Bounds on the spin states of a square of two-orbital ions with five electrons

The cluster has eight orbitals and five electrons, with model parameters in eV:
- ions A, B, C and D: orbitals a and b at ε = 0, with b raised by 0.5; U = 2, J = 0.3
Each atom has Σ εᵢnᵢ + U Σ nᵢ↑nᵢ↓, plus Kanamori's (U − 5J/2)nᵢnⱼ − 2J Sᵢ·Sⱼ + J(c†ᵢ↑c†ᵢ↓cⱼ↓cⱼ↑ + h.c.) for each pair of its orbitals. The hopping −t Σσ (c†ᵢσ cⱼσ + h.c.) has t = 1.4 for A(a)–B(a), B(a)–C(a), C(a)–D(a) and A(a)–D(a); t = 0.7 for A(b)–B(b), B(b)–C(b), C(b)–D(b) and A(b)–D(b).

E(S) is this finite model's lowest energy with total spin S, measured from 1.6 eV, the rounded minimum without hopping. Which spin is lowest, and how much of the Hilbert space does a proof need?

Bounds are rounded outwards (lower ones down, upper ones up, after a tiny safety margin that can shift even round values). Unless stated otherwise, differences and percentages come from the printed numbers.

Write n(s) for an atom with n electrons and spin s. The atomic multiplets used below are
- A, B, C and D: 0(0) at 0; 1(1/2) at 0 and 0.5; 2(1) at 1.6; 2(0) at 1.917; 3(1/2) at 5

Sort the states of spin S into classes by the multiplet on each atom, merging classes that differ by a symmetry of the bond pattern. If a state's parts have lengths xₖ, then ⟨H⟩ ≥ Σ fₖxₖ² − 2Σ τₖₗxₖxₗ, where fₖ is class k's atomic energy and τₖₗ, for l < k, is the norm of the hopping between two classes. So this comparison matrix's lowest eigenvalue bounds E(S) from below. H also conserves the parity of the electron count in each of {A(a), B(a), C(a), D(a)} and {A(b), B(b), C(b), D(b)}, so each parity sector can have its own matrix, and E(S) is at least the least of their bounds. Numerically a lowest state lies in (odd, even) for S = 1/2 and 5/2 and (even, odd) for S = 3/2. There the matrix has 55 classes for S = 1/2, 32 classes for S = 3/2 and five classes for S = 5/2, of which the table lists the main ones. Hopping within a class lowers f by the amount shown.

class | A B C D | f | τ to earlier rows, S = 1/2 | τ to earlier rows, S = 3/2 | τ to earlier rows, S = 5/2 | x² at the bound, S = 1/2 | true weight
1 | 2(1) 1(1/2) 1(1/2) 1(1/2) | 0 | no such state | 1.21 within | no such state | – | –
2 | 2(1) 1(1/2) 1(1/2) 1(1/2) | 1.6 + 0.5 − 1.6 = 0.5 | – | no such state | – | 0.077 | 0.112
3 | 2(1) 1(1/2) 1(1/2) 1(1/2) | 1.6 + 0.5 − 1.6 = 0.5 | 0.857 to 2, 1.40 within | no such state | 0.990 to 2, 1.40 within | 0.152 | 0.170
4 | 2(0) 1(1/2) 1(1/2) 1(1/2) | 1.917 + 0.5 − 1.6 = 0.817 | no such state | – | no such state | – | –
5 | 2(0) 1(1/2) 1(1/2) 1(1/2) | 1.917 + 0.5 − 1.6 = 0.817 | no such state | 1.91 to 1, 1.84 to 4, 0.0499 within | no such state | – | –
6 | 2(1) 1(1/2) 1(1/2) 1(1/2) | 1.6 + 0.5 + 0.5 − 1.6 = 1 | no such state | 0.374 to 4 | no such state | – | –
7 | 2(1) 1(1/2) 1(1/2) 1(1/2) | 1.6 + 0.5 + 0.5 − 1.6 = 1 | no such state | 0.229 to 5, 1.98 to 6, 0.700 within | no such state | – | –
8 | 2(1) 1(1/2) 2(1) 0(0) | 1.6 | 2.42 to 2, 0.990 to 3 | no such state | 2.80 to 2, 0.990 to 3 | 0.031 | 0.054
9 | 2(1) 2(1) 1(1/2) 0(0) | 1.6 | 0.990 to 2, 1.40 to 3, 0.857 to 8, 1.40 within | no such state | 0.990 to 2, 1.40 to 3, 0.990 to 8, 1.40 within | 0.063 | 0.090
10 | 2(1) 1(1/2) 2(0) 0(0) | 1.917 | no such state | 2.34 to 1, 1.98 to 4, 0.700 to 5, 0.264 to 7 | no such state | – | –
11 | 2(1) 2(0) 0(0) 1(1/2) | 1.917 | no such state | 2.34 to 1, 0.264 to 7, 0.700 to 10 | no such state | – | –
12 | 2(1) 2(0) 1(1/2) 0(0) | 1.917 | no such state | 0.990 to 4, 1.40 to 5, 1.30 to 10, 1.40 to 11 | no such state | – | –
13 | 2(1) 2(1) 1(1/2) 0(0) | 2.1 | no such state | 1.98 to 6, 0.700 to 7, 0.229 to 10, 0.700 within | no such state | – | –
14 | 3(1/2) 1(1/2) 1(1/2) 0(0) | 3.4 | no such state | 1.98 to 1, 0.675 to 5, 0.675 to 11, 1.35 to 12 | no such state | – | –
the rest | … | … | … | … | … | 0.677 | 0.574

With their entries unrounded, the whole matrices' lowest eigenvalues are at least −9.499, −7.558 and −3.782. Next, keep all states below a cut in f. Alone they give an upper bound. Keeping their coupling to the rest, whose own block is replaced by floors from its comparison matrix, gives a lower bound. For S = 1/2 the cuts keep 88, 492 and 948 of 1008 states. The last row is a verified diagonalization, and the others took 4.4 s in all.

method | E(1/2) | E(3/2) | E(5/2)
classes by charge alone | ≥ −8.944 | ≥ −8.177 | ≥ −4.836
classes by multiplet | ≥ −9.499 | ≥ −8.297 | ≥ −3.860
classes by multiplet and parity | ≥ −9.499 | ≥ −8.297 | ≥ −3.860
cut at 1 eV | [−9.499, −2.897] | [−8.297, −2.886] | [−3.860, −1.412]
cut at 3 eV | [−7.216, −4.861] | [−5.730, −4.878] | [−3.208, −3.207]
cut at 6 eV | [−6.151, −6.096] | [−5.647, −5.646] | [−3.208, −3.207]
all states | [−6.1461, −6.1460] | [−5.6461, −5.6460] | [−3.2080, −3.2079]

For S = 1/2 the multiplet bound in the sector shown misses the last row's upper end by 3.353 eV, or 55% of |E(1/2)|, which measures the gain from hopping. Making the true state's couplings between classes all negative accounts for 5% of the unrounded slack; that part is interference around loops of classes. Finer classes needn't help: for S = 1/2 and 3/2, splitting the charge classes by multiplet lowers the bound. The ground state is a doublet, and the quartet is 499.9 to 500.1 meV higher. Given its upper bound, the rows down to the cut at 3 eV already exclude the other spins shown.

With every hopping scaled, the bound by multiplet and parity and a numerical eigenvector give these brackets.

factor | E(1/2) | E(3/2) | E(5/2) | width/|E(1/2)|
0.25 | [−1.312, −0.907] | [−1.093, −0.846] | [−0.35001, −0.34999] | 45%
0.5 | [−3.832, −2.388] | [−3.395, −2.325] | [−1.440, −1.162] | 60%
1.5 | [−15.308, −10.202] | [−13.295, −9.077] | [−6.524, −5.288] | 50%
2 | [−21.160, −14.321] | [−18.321, −12.541] | [−9.195, −7.379] | 48%